Free energy of the spin-½ Ising antiferromagnet in a tilted field on the Lieb lattice at T = 3

The infinite Lieb lattice has sites A, B and C in each cell (x,y). The bonds are A–B, A–B(−1,0), A–C, A–C(0,−1) and their translates, where a bare letter means cell 0. Each site has Pauli matrices X, Y, Z, and H is the sum of ZᵢZⱼ over bonds and −2 Xᵢ − Zᵢ over sites. Bound f = −T ln tr e^(−H/T) per site.

Bounds are rounded outwards (lower ones down, upper ones up). Gaps and their scale Δ come from the printed numbers, and Δ is rounded up.

Cover the lattice with copies of a tile of N sites. The product of their Gibbs states gives Nf ≤ −T ln tr e^(−H_tile/T) + ⟨cut bonds⟩ (Gibbs–Bogoliubov). For a lower bound, put bonds related by H's symmetries in one class, and divide each coupling in the tile by the share of its class that the tiles keep. H is then the mean of that tiling's symmetric images, and as f is concave in H, Nf is at least the scaled tile's free energy.

The tile 1 = A, 2 = B, 3 = C has these levels.
the characteristic polynomial has the factor E⁶ − 63E⁴ − 32E³ + 651E² + 160E − 781, and the levels are −6.672, −3.669, −√5, −1.295, 1.057, √5, 3.134, 7.444
With them unrounded, the trace is e^(2.22) + e^(1.22) + e^(0.75) + e^(0.43) + e^(−0.35) + … ≈ 17.9000, and the cut bonds add 0.06001, so f ≤ −2.8647. Scaling 1–2, 1–3 by 2 makes the trace e^(2.447) + e^(1.73) + e^(0.75) + e^(0.28) + e^(−0.21) + … ≈ 22.213, so f ≥ −3.1007.

These are the bounds from the most compact tiles found, with times that leave out that search.
N | bonds kept | f ≥ | f ≤ | time
3 | 2 of 4 | −3.1007 | −2.8647 | 0.02 s
6 | 5 of 8 | −3.0468 | −2.8874 | 0.02 s
9 | 8 of 12 | −3.0318 | −2.8953 | 0.5 s

Now order the sites by y, then x, then letter. Give each a shield, a few earlier sites, and let h be its bonds to earlier sites plus its field. By strong subadditivity, f is at least the mean over sites of ⟨h⟩ − T[S(site and shield) − S(shield)]. Each term alone is at least −T ln λmax(R), where R is e^(−h/T) traced over the site.
A has the earlier neighbours B(−1,0), C(0,−1), and R has eigenvalues 2.582 (×3), 3.627. Its shield then grows by C(1,−1), C(−1,0).
B has the earlier neighbour A, and R has eigenvalues 2.461, 2.957. Its shield then grows by C(1,−1), C(2,−1), C(3,−1).
C has the earlier neighbour A, and R has eigenvalues 2.461, 2.957. Its shield then grows by C(−1,0), C(−2,0), B.
So −ln(3.627 × 2.957 × 2.957) gives f ≥ −3.46. The Markov entropy decomposition instead minimizes that mean over density matrices that agree wherever their images under H's symmetries overlap, with shields grown to k sites. Its gap to the best tiling's f ≤ −2.8953 is given relative to Δ = 0.876, the most that the best lower bound lets f lie below −T ln 2.
k | unknown averages | f ≥ | gap/Δ | time
1 | 23 | −2.9969 | 12% | 0.1 s
2 | 60 | −2.9661 | 8.1% | 0.1 s
3 | 277 | −2.9554 | 6.9% | 0.5 s
4 | 1217 | −2.9552 | 6.8% | 7 s

These are some uncertified averages in the density matrices that attain those bounds, with a dash where none of them holds the sites.
average | k = 1 | k = 2 | k = 4
⟨ZZ⟩ on A, B | −0.303 | −0.268 | −0.241
⟨X⟩ on A | 0.518 | 0.517 | 0.530
⟨Z⟩ on A | −0.007 | −0.015 | −0.012
⟨X⟩ on B | 0.525 | 0.538 | 0.541
⟨Z⟩ on B | 0.238 | 0.246 | 0.251
⟨ZZ⟩ on B(−1,0), C(0,−1) | 0.750 | 0.268 | 0.128
⟨ZZ⟩ on A, C(1,−1) | – | −0.605 | −0.038
⟨ZZ⟩ on C, C(−1,0) | – | 0.243 | 0.077

With translations as the only lattice symmetry, k = 2 gives −2.9691. For comparison, the high-temperature series −T ln 2 − (19/6)T⁻¹ + (4/3)T⁻² + (47/36)T⁻³ is no bound. It is set beside the bounds on f here.
T | k = 2 ≥ | tiles ≤ | series
12 | −8.574 | −8.553 | −8.572
6 | −4.650 | −4.609 | −4.644
3 | −2.967 | −2.895 | −2.938
3/2 | −2.450 | −2.346 | −2.171
3/4 | −2.383 | −2.259 | 0.723